Weighted clusters for a compass–Γ-type model on a bond-depleted square lattice, K = (1, 1), Γ = 0.2

Spins 1/2 with Pauli matrices σ = (X, Y, Z) sit on an infinite square lattice with 1/4 of its bonds removed. Its 2D cell has eight sites (A1 to A4, B1 to B4), and A4(1,0) is A4 shifted by (1,0) cells. Each cell's twelve bonds form two symmetry classes:
class 1, K₁ = 1: x-bonds A1–B2, A2–B4, A3–B1, A4–B3; y-bonds A1–B1, A2–B3, A3–B2, A4–B4 (making squares)
class 2, K₂ = 1: z-bonds A1–A2, A1–A4(1,0), A2–A3(0,1), A3–A4(1,−1) (making squares)
H = Σ K σᵞᵢσᵞⱼ + Γ Σ (σᵅᵢσᵝⱼ + σᵝᵢσᵅⱼ) counts each bond once, with Γ = 0.2. Here γ is the bond's own axis, and α and β are the other two. Bound the ground-state energy per site, e.

Bounds are rounded outwards (lower ones down, upper ones up), and a tiny safety margin can shift even round values. Gaps and percentages come from the printed numbers.

Let k₁, k₂ be the means of ⟨σᵞσᵞ⟩ over each class and g₁, g₂ those of ⟨σᵅσᵝ + σᵝσᵅ⟩ over each class. Then e = k₁ + 0.5 k₂ + 0.2 g₁ + 0.1 g₂. A symmetry that permutes the bonds' axes permutes X, Y and Z with them, by a rotation that includes time reversal if the permutation is odd. One bond is diagonal in Bell states, with levels −1, −1, 0.6, 1.4. Term by term, e ≥ −(3/2) × 1 = −1.5000.

Any state bounds e from above. These repeat a unit along the given cell vectors, perhaps with commuting or disjoint gates on top, so that interval arithmetic can evaluate them on the infinite lattice.
optimized unit | repeated by | e ≤
eight unentangled spins | (1,0) (0,1) | −0.7798
eight spins with 12 commuting gates exp(−iθSᶻSᶻ), one a bond, in local axes | (1,0) (0,1) | −0.8352
one 16-site cluster | (1,1) (1,−1) | −0.8471
one 16-site cluster joined by two 4-site gates | (1,1) (1,−1) | −0.8525

For Anderson's cluster bound, spread one cell's total couplings, 8 for k₁, 4 for k₂, 1.6 for g₁ and 0.8 for g₂, over the matching terms in a cluster, to make an operator W. Averaged over its symmetry copies, ⟨W⟩ = 8e in the ground state, so e ≥ λ/8 for its lowest eigenvalue λ. The weights can be tuned, and other terms added with weights that cancel over equivalent places, since neither changes that average. These are five of 38 clusters tried with tuned weights, each the best trade-off of bound and simplicity in its size range, except IV, picked as a weaker contrast:
I, a class-1 bond with three of its four neighbours: A1, B2, A3, B1, A2
II, a class-1 bond with its four neighbours and one further site: A1, B2, A3, B1, A2, A4(1,0), B3
III, a class-1 bond with its four neighbours and two further sites: A1, B2, A3, B1, A2, A4(1,0), B3, B4
IV, a class-1 square with its four neighbours: A1, B1, A3, B2, A2, A2(0,−1), A4(1,0), A4(1,−1)
V, A1 with its four neighbours and five further sites: A1, B1, B2, A3, A2, A4(1,0), B3, B3(1,0), B4, B4(1,0)

The table has certified lower bounds on e, with the number of free weights in brackets. The gap is from a row's best bound to the best trial state's energy, relative to that energy's magnitude, 0.8525.
cluster | sites | bonds by class | equal weights | tuned weights | added pair terms | added four-site terms | gap | seconds
I | 5 | 4+1 | −1.0220 | −0.9401 (6) | −0.9333 (43) | −0.9284 (100) | 8.9% | 0.6
II | 7 | 5+2 | −1.0047 | −0.9210 (10) | −0.8989 (107) | not run | 5.4% | 5
III | 8 | 6+2 | −0.9670 | −0.8979 (12) | −0.8851 (156) | not run | 3.8% | 19
IV | 8 | 4+4 | −0.9193 | none free | −0.9155 (5) | not run | 7.4% | 0.2
V | 10 | 8+2 | −0.9264 | −0.8857 (6) | not run | not run | 3.9% | 5
On III, tuned weights close 60% of the gap from −0.9670 and added pair terms 11%.

Number the sites of V from 1 to 10. Each row's terms share its weight evenly.
for | terms | equal weight | mean in a ground state of that W | tuned weight
k₁ | 1–2, 1–3 | 2 | −0.263 | 4.7
k₁ | 2–4, 3–4 | 2 | −0.694 | 0.5
k₁ | 5–7, 6–8 | 2 | −0.389 | 1.4
k₁ | 5–9, 6–10 | 2 | −0.389 | 1.4
k₂ | 1–5, 1–6 | 4 | −0.794 | 4
g₁ | 1–2, 1–3 | 0.4 | −0.618 | 0.9
g₁ | 2–4, 3–4 | 0.4 | −0.141 | 0.1
g₁ | 5–7, 6–8 | 0.4 | −0.497 | 0.3
g₁ | 5–9, 6–10 | 0.4 | −0.497 | 0.3
g₂ | 1–5, 1–6 | 0.8 | −0.081 | 0.8
Equal weights let k₁ be −0.694 on 2–4 but −0.263 on the equivalent 1–2. Tuning gives these two terms the weights 0.25 and 2.4, and both means become −0.529 in a mixture of the tuned W's lowest states. With these rounded weights, interval Cholesky factorization proves W ≥ −7.0876, so e ≥ −0.8860. The table's −0.8857 comes from a separate certificate, with the weights tuned to seven decimals.

The best lower bound is the table's entry for III with added pair terms, whose certificate isn't printed. So −0.8851 ≤ e ≤ −0.8525, which is 0.0727 to 0.1053 below the unentangled state's −0.7798. Diagonalizing 16 sites with periods (1,1) (1,−1) gives an uncertified −0.8602.
uncertified mean | optimum of cluster III | best trial state | difference × coefficient in e
k₁ | −0.5147 | −0.4418 | 0.0729
k₂ | −0.5573 | −0.5947 | −0.0187
g₁ | −0.2839 | −0.4338 | −0.0300
g₂ | −0.3485 | −0.2664 | 0.0082
The last column adds up to 0.0324, which differs from cluster III's gap of 0.0326 owing to rounding.

Retuning cluster III, without added terms, at other values of Γ gives these bounds, beside its uncertified means:
Γ | e ≥ | k₁ | k₂ | g₁ | g₂
−0.4 | −1.0083 | −0.46 | −0.59 | 0.45 | 0.36
−0.2 | −0.8979 | −0.52 | −0.57 | 0.32 | 0.31
0 | −0.8222 | −0.58 | −0.49 | 0.04 | 0.02
0.4 | −1.0083 | −0.46 | −0.59 | −0.45 | −0.36
0.6 | −1.1472 | −0.40 | −0.58 | −0.56 | −0.40
1 | −1.5001 | −0.33 | −0.33 | −0.67 | −0.67
Used as a trial state at another Γ, the original ground state has energy e + (g₁ + 0.5 g₂)(Γ − 0.2), which can't be below that row's bound. Since e ≤ −0.8525, Γ = 0.6 gives g₁ + 0.5 g₂ ≥ (−1.1472 + 0.8525)/0.4 ≥ −0.737 and Γ = 0 gives g₁ + 0.5 g₂ ≤ (−0.8222 + 0.8525)/(−0.2) ≤ −0.151.